Sturmian bounds for H₅⁴⁺ as an uneven chain

Nuclei 1–5, each of charge 1, are fixed on the z axis at 0, 1.5, 2.5, 4.5 and 6. An electron in ℝ³, at distances r₁, …, r₅ from them, has H = −½Δ − 1/r₁ − … − 1/r₅ in atomic units. We enclose its ground energy E.

Bounds are rounded outwards (lower ones down, upper ones up), and the ratios Mv/v up for E's lower bound and down for its upper one. Gaps and percentages of −E come from the printed bounds.

The point group is C∞v, and no two sites are equivalent. The table gives the distances Rᵢⱼ, the potential of the other charges Zⱼ, and ⟨H⟩ (rounded up) in each nucleus's own 1s orbital. Distances, overlaps and matrices are shown rounded, but used unrounded.
site | to 1 | to 2 | to 3 | to 4 | to 5 | Σ Zⱼ/Rᵢⱼ | 1s energy
1 | 0 | 1.5 | 2.5 | 4.5 | 6 | 1.46 | −1.86
2 | 1.5 | 0 | 1 | 3 | 4.5 | 2.22 | −2.36
3 | 2.5 | 1 | 0 | 2 | 3.5 | 2.19 | −2.37
4 | 4.5 | 3 | 2 | 0 | 1.5 | 1.72 | −2.10
5 | 6 | 4.5 | 3.5 | 1.5 | 0 | 1.34 | −1.75
Site 3 gives E ≤ −2.37, and merging all 5 units of charge gives E ≥ −12.5.

In the inner product of −½Δ + k²/2, k/rᵢ = Σₙ Pᵢₙ/n, where Pᵢₙ projects on the n² Sturmians of shell n about site i (hydrogen orbitals, all with exponent k). So H ≥ −k²/2 exactly when K = Σ ZᵢPᵢₙ/n is at most k (Birman–Schwinger). Past shell N, replacing 1/n by 1/(N+1) raises K and gives a lower bound on E, while replacing it by 0 gives an upper bound. As Σₙ Pᵢₙ = 1, either leaves a finite matrix.

For N = 1, K ≤ 2.5 + ½Σ ZᵢPᵢ₁, and that sum's nonzero eigenvalues are those of Mᵢⱼ = S(Rᵢⱼ)Zⱼ, with the overlap S(R) = (1+kR)e^(−kR). For a positive v, the top one lies between the least and greatest (Mv)ᵢ/vᵢ (Collatz–Wielandt). At k = 3.15, S(1) = 0.178, S(1.5) = 0.051, S(2) = 0.013, S(2.5) = 0.0034, S(3) = 0.00082 and the rest are under 0.0005. Here are M and a v:
M | 1 | 2 | 3 | 4 | 5 | v | Mv/v
1 | 1 | 0.051 | 0.003 | <0.001 | <0.001 | 1 | 1.055
2 | 0.051 | 1 | 0.178 | 0.001 | <0.001 | 1 | 1.230
3 | 0.003 | 0.178 | 1 | 0.013 | <0.001 | 1 | 1.195
4 | <0.001 | 0.001 | 0.013 | 1 | 0.051 | 1 | 1.066
5 | <0.001 | <0.001 | <0.001 | 0.051 | 1 | 1 | 1.051
So K ≤ 2.5 + 1.230/2 ≤ 3.15, and E ≥ −4.96125.
For the upper bound, K ≥ Σ ZᵢPᵢ₁. At k = 1.65, S(1) = 0.509, S(1.5) = 0.292, S(2) = 0.159, S(2.5) = 0.083, S(3) = 0.042, S(3.5) = 0.021, S(4.5) = 0.0050 and S(6) = 0.00055. Here are M and a v:
M | 1 | 2 | 3 | 4 | 5 | v | Mv/v
1 | 1 | 0.292 | 0.083 | 0.005 | 0.001 | 9 | 1.661
2 | 0.292 | 1 | 0.509 | 0.042 | 0.005 | 16 | 1.658
3 | 0.083 | 0.509 | 1 | 0.159 | 0.021 | 15 | 1.660
4 | 0.005 | 0.042 | 0.159 | 1 | 0.292 | 6 | 1.662
5 | 0.001 | 0.005 | 0.021 | 0.292 | 1 | 3 | 1.718
So K reaches 1.658 ≥ 1.65, and E ≤ −1.36125.

More shells, with k tuned, give these bounds in interval arithmetic. Only functions invariant under C∞v are needed, as the ground state is positive.
N | functions | tail 5/(N+1) | lower | upper | gap/(−E) | time
1 | 5 | 5/2 | −4.80 | −1.37 | 130% | 20 ms
2 | 15 | 5/3 | −3.37 | −1.80 | 59% | 20 ms
3 | 30 | 5/4 | −2.94 | −2.12 | 31% | 20 ms
4 | 50 | 1 | −2.78 | −2.33 | 17% | 20 ms
6 | 105 | 5/7 | −2.68 | −2.54 | 5.3% | 30 ms
8 | 180 | 5/9 | −2.656 | −2.610 | 1.7% | 40 ms
12 | 390 | 5/13 | −2.647 | −2.635 | 0.45% | 0.1 s
16 | 680 | 5/17 | −2.6445 | −2.6399 | 0.17% | 0.3 s
20 | 1050 | 5/21 | −2.6438 | −2.6413 | 0.095% | 0.9 s
From N = 12 to 20 the gap falls like N^−3.1. The upper bound passes site 3's −2.37 by N = 6. An uncertified Ritz calculation in 251 Gaussians gives −2.6428.

A cut only misprices the weight beyond it. Here, uncertified, are the N = 20 trial state's weights ⟨Pᵢₙ⟩ in percent, the Gaussians' ⟨1/rᵢ⟩ = −∂E/∂Zᵢ, and the same derivative of the N = 2 lower bound.
site | n=1 | 2 | 3 | 4 | 5 | 6 | 7 | 8 | n>8 | ⟨1/rᵢ⟩ | at N=2
1 | 5.9 | 17.2 | 31.2 | 25.5 | 10.5 | 4.0 | 1.9 | 1.1 | 2.7 | 0.543 | 0.845
2 | 57.0 | 30.3 | 9.5 | 1.0 | 0.9 | 0.4 | 0.3 | 0.1 | 0.5 | 1.19 | 1.72
3 | 54.9 | 31.6 | 10.2 | 1.3 | 1.1 | 0.1 | 0.2 | 0.1 | 0.5 | 1.17 | 1.58
4 | 3.3 | 7.7 | 20.3 | 29.1 | 20.3 | 8.4 | 4.1 | 2.1 | 4.7 | 0.437 | 0.736
5 | 0.2 | 0.9 | 3.3 | 8.6 | 17.3 | 23.6 | 18.2 | 9.6 | 18.3 | 0.262 | 0.721
So ⟨−½Δ⟩ ≈ −2.643 + 0.543 + 1.19 + 1.17 + 0.437 + 0.262 ≈ 0.96. Cutting only some sites from 16 shells to 2 drops the lower bound from −2.645 to −2.945 for {5} (11% of −E), −2.813 for {4} (6.4%), −2.751 for {1} (4.0%), −2.655 for {2} (0.38%) and −2.654 for {3} (0.34%).

Taking one nucleus away, with the others fixed, releases its repulsion less the rise in E:
removed | N | new E | repulsion lost | net energy released
1 | 16 | [−2.1793, −2.1758] | [1.4555, 1.4556] | [0.9875, 0.9936]
2 | 16 | [−1.8971, −1.8933] | [2.2222, 2.2223] | [1.4717, 1.4781]
3 | 16 | [−1.7688, −1.7640] | [2.1857, 2.1858] | [1.3059, 1.3133]
4 | 16 | [−2.2518, −2.2476] | [1.7222, 1.7223] | [1.3260, 1.3328]
5 | 16 | [−2.3915, −2.3892] | [1.3412, 1.3413] | [1.0866, 1.0915]
Losing nucleus 2 provably releases most among these.